Which solvable potential comes closest to the attractive Hellmann potential?

In the continuum in three dimensions, H = −½∇² + V(r) in atomic units, with V(r) = −(1 + 4e^(−2r))/r. With n radial nodes, bound the levels (n = 1, ℓ = 2), (n = 2, ℓ = 1), (n = 0, ℓ = 6) and (n = 2, ℓ = 3) by pointwise comparison with solvable potentials. Errors, in brackets, are relative to the binding energy.

Bounds are rounded outwards (lower ones down, upper ones up). Errors and the gap come from the printed numbers; errors marked "under" are worst cases, rounded up.

Let U be V plus the centrifugal term. If U − W ≥ c everywhere, min–max puts each level above c plus W's level, and U − W ≤ c puts it below. Each c is proved in interval arithmetic, for rounded parameters. Only some of the forms tried are listed. On each side the last is the best, leaving aside any that barely improves on a simpler one. Errors are measured from the middle of the node count's interval.

For n = 1, ℓ = 2, U = −(1 + 4e^(−2r))/r + 3/r², and a validated node count gives −0.0313185 < E < −0.0313184.
- The Kratzer form, W = ½[s(s − 1)/r² − b/r], has the level ½[−b²/(2n + 2s)²]. With s = 2.66 and b = 1.79: W = 2.2078/r² − 0.895/r and U − W ≥ −0.00348, tightest at r ≈ 15. Adding ½[−(1.79/7.32)²] ≈ −0.02990 gives E ≥ −0.0334 (6.6%).
- The Pöschl–Teller form, W = ½[α²s(s − 1)/sinh²(αr) − α²b(b + 1) sech²(αr)], has the level ½[−α²(b − s − 2n)²] if b > s + 2n. With α = 0.076, s = 1.76 and b = 5.09: W = 0.0038629888/sinh²(0.076r) − 0.0895225128 sech²(0.076r) and U − W ≥ −0.02808, tightest at r ≈ 5.3 and 23. Adding ½[−(0.076·1.33)²] ≈ −0.00511 gives E ≥ −0.0332 (6.0%).
- The oscillator form, W = ½[s(s − 1)/r² + b²r²], has the level ½[b(4n + 2s + 1)]. With s = 3 and b = 0.00603: W = 3/r² + 0.00001818045r² and U − W ≤ −0.04969, tightest at r ≈ 30. Adding ½[0.00603·11] ≈ 0.03317 gives E ≤ −0.0165 (47%).
- Pöschl–Teller, with α = 0.035, s = 3 and b = 10.7: W = 0.003675/sinh²(0.035r) − 0.076678875 sech²(0.035r) and U − W ≤ 0.00023, tightest at r ≈ 22 and ∞. Adding ½[−(0.035·5.7)²] ≈ −0.01990 gives E ≤ −0.0196 (37%).
- Coulomb, with s = 3 and b = 2: W = 3/r² − 1/r and U − W ≤ 0, tightest at r = ∞. Adding ½[−(2/8)²] ≈ −0.0312500 gives E ≤ −0.031250 (0.22%).
- From above, the search found no gain from moving s away from 3 in the Coulomb and oscillator forms.
The gap is 6.2%. This is how far the two best curves lie from U:
r | 4.6 | 10 | 22 | 28 | 37
probability inside r | 2% | 15% | 53% | 84% | 98%
Pöschl–Teller, below | 0.00144 | 0.00527 | 0.00003 | 0.00090 | 0.00447
Coulomb, above | 0.00009 | 8×10⁻¹⁰ | under 10⁻¹² | under 10⁻¹² | under 10⁻¹²

For n = 2, ℓ = 1, U = −(1 + 4e^(−2r))/r + 1/r², and a validated node count gives −0.03519 < E < −0.03518.
- Pöschl–Teller, with α = 0.19, s = 0.63 and b = 4.93: W = −0.004207455/sinh²(0.19r) − 0.527689945 sech²(0.19r) and U − W ≥ −0.05635, tightest at r ≈ 0.63 and 14. Adding ½[−(0.19·0.3)²] ≈ −0.00162 gives E ≥ −0.0580 (65%).
- Kratzer, with s = 1.31 and b = 1.77: W = 0.20305/r² − 0.885/r and U − W ≥ −0.00415, tightest at r ≈ 14. Adding ½[−(1.77/6.62)²] ≈ −0.03574 gives E ≥ −0.0399 (13%).
- Oscillator, with s = 2 and b = 0.00365: W = 1/r² + 0.00000666125r² and U − W ≤ −0.03555, tightest at r ≈ 42. Adding ½[0.00365·13] ≈ 0.02373 gives E ≤ −0.0118 (66%).
- Pöschl–Teller, with α = 0.026, s = 2 and b = 12.6: W = 0.000676/sinh²(0.026r) − 0.05791968 sech²(0.026r) and U − W ≤ 0.00012, tightest at r ≈ 30 and ∞. Adding ½[−(0.026·6.6)²] ≈ −0.01472 gives E ≤ −0.0146 (59%).
- Coulomb, with s = 2 and b = 2: W = 1/r² − 1/r and U − W ≤ 0, tightest at r = ∞. Adding ½[−(2/8)²] ≈ −0.03125 gives E ≤ −0.0312 (11%).

For n = 0, ℓ = 6, U = −(1 + 4e^(−2r))/r + 21/r², and a validated node count gives −0.0102040817 < E < −0.0102040816.
- Pöschl–Teller, with α = 0.02, s = 4.7 and b = 8.32: W = 0.003478/sinh²(0.02r) − 0.01550848 sech²(0.02r) and U − W ≥ −0.0076307, tightest at r ≈ 35 and 62. Adding ½[−(0.02·3.62)²] ≈ −0.0026209 gives E ≥ −0.010252 (0.47%).
- Kratzer, with s = 6.88 and b = 1.94: W = 20.2272/r² − 0.97/r and U − W ≥ −0.0002912, tightest at r ≈ 52. Adding ½[−(1.94/13.76)²] ≈ −0.0099389 gives E ≥ −0.010231 (0.26%).
- Oscillator, with s = 7 and b = 0.00242: W = 21/r² + 0.0000029282r² and U − W ≤ −0.02703, tightest at r ≈ 56. Adding ½[0.00242·15] ≈ 0.01815 gives E ≤ −0.0088 (14%).
- Pöschl–Teller, with α = 0.015, s = 7 and b = 16.2: W = 0.004725/sinh²(0.015r) − 0.031347 sech²(0.015r) and U − W ≤ 0.000168, tightest at r ≈ 53. Adding ½[−(0.015·9.2)²] ≈ −0.009522 gives E ≤ −0.00935 (8.4%).
- Coulomb, with s = 7 and b = 2: W = 21/r² − 1/r and U − W ≤ 0, tightest at r = ∞. Adding ½[−(2/14)²] ≈ −0.010204081633 gives E ≤ −0.01020408163 (under 7×10⁻⁷%).

For n = 2, ℓ = 3, U = −(1 + 4e^(−2r))/r + 6/r², and a validated node count gives −0.013889275 < E < −0.013889274.
- Pöschl–Teller, with α = 0.036, s = 2.23 and b = 7.9: W = 0.0017773992/sinh²(0.036r) − 0.04556088 sech²(0.036r) and U − W ≥ −0.01309, tightest at r ≈ 10 and 50. Adding ½[−(0.036·1.67)²] ≈ −0.00181 gives E ≥ −0.0149 (7.3%).
- Kratzer, with s = 3.77 and b = 1.91: W = 5.22145/r² − 0.955/r and U − W ≥ −0.000651, tightest at r ≈ 35. Adding ½[−(1.91/11.54)²] ≈ −0.013697 gives E ≥ −0.01435 (3.3%).
- Oscillator, with s = 4 and b = 0.0016: W = 6/r² + 0.00000128r² and U − W ≤ −0.02051, tightest at r ≈ 73. Adding ½[0.0016·17] ≈ 0.01360 gives E ≤ −0.0069 (50%).
- Pöschl–Teller, with α = 0.014, s = 4 and b = 17.2: W = 0.001176/sinh²(0.014r) − 0.03067792 sech²(0.014r) and U − W ≤ 0.00001, tightest at r ≈ 56 and ∞. Adding ½[−(0.014·9.2)²] ≈ −0.00829 gives E ≤ −0.0082 (41%).
- Coulomb, with s = 4 and b = 2: W = 6/r² − 1/r and U − W ≤ 0, tightest at r = ∞. Adding ½[−(2/12)²] ≈ −0.013888889 gives E ≤ −0.01388888 (0.0028%).

By these comparisons, the step from (n = 2, ℓ = 1) up to (n = 1, ℓ = 2) is between −0.002 and 0.009, which leaves their order open.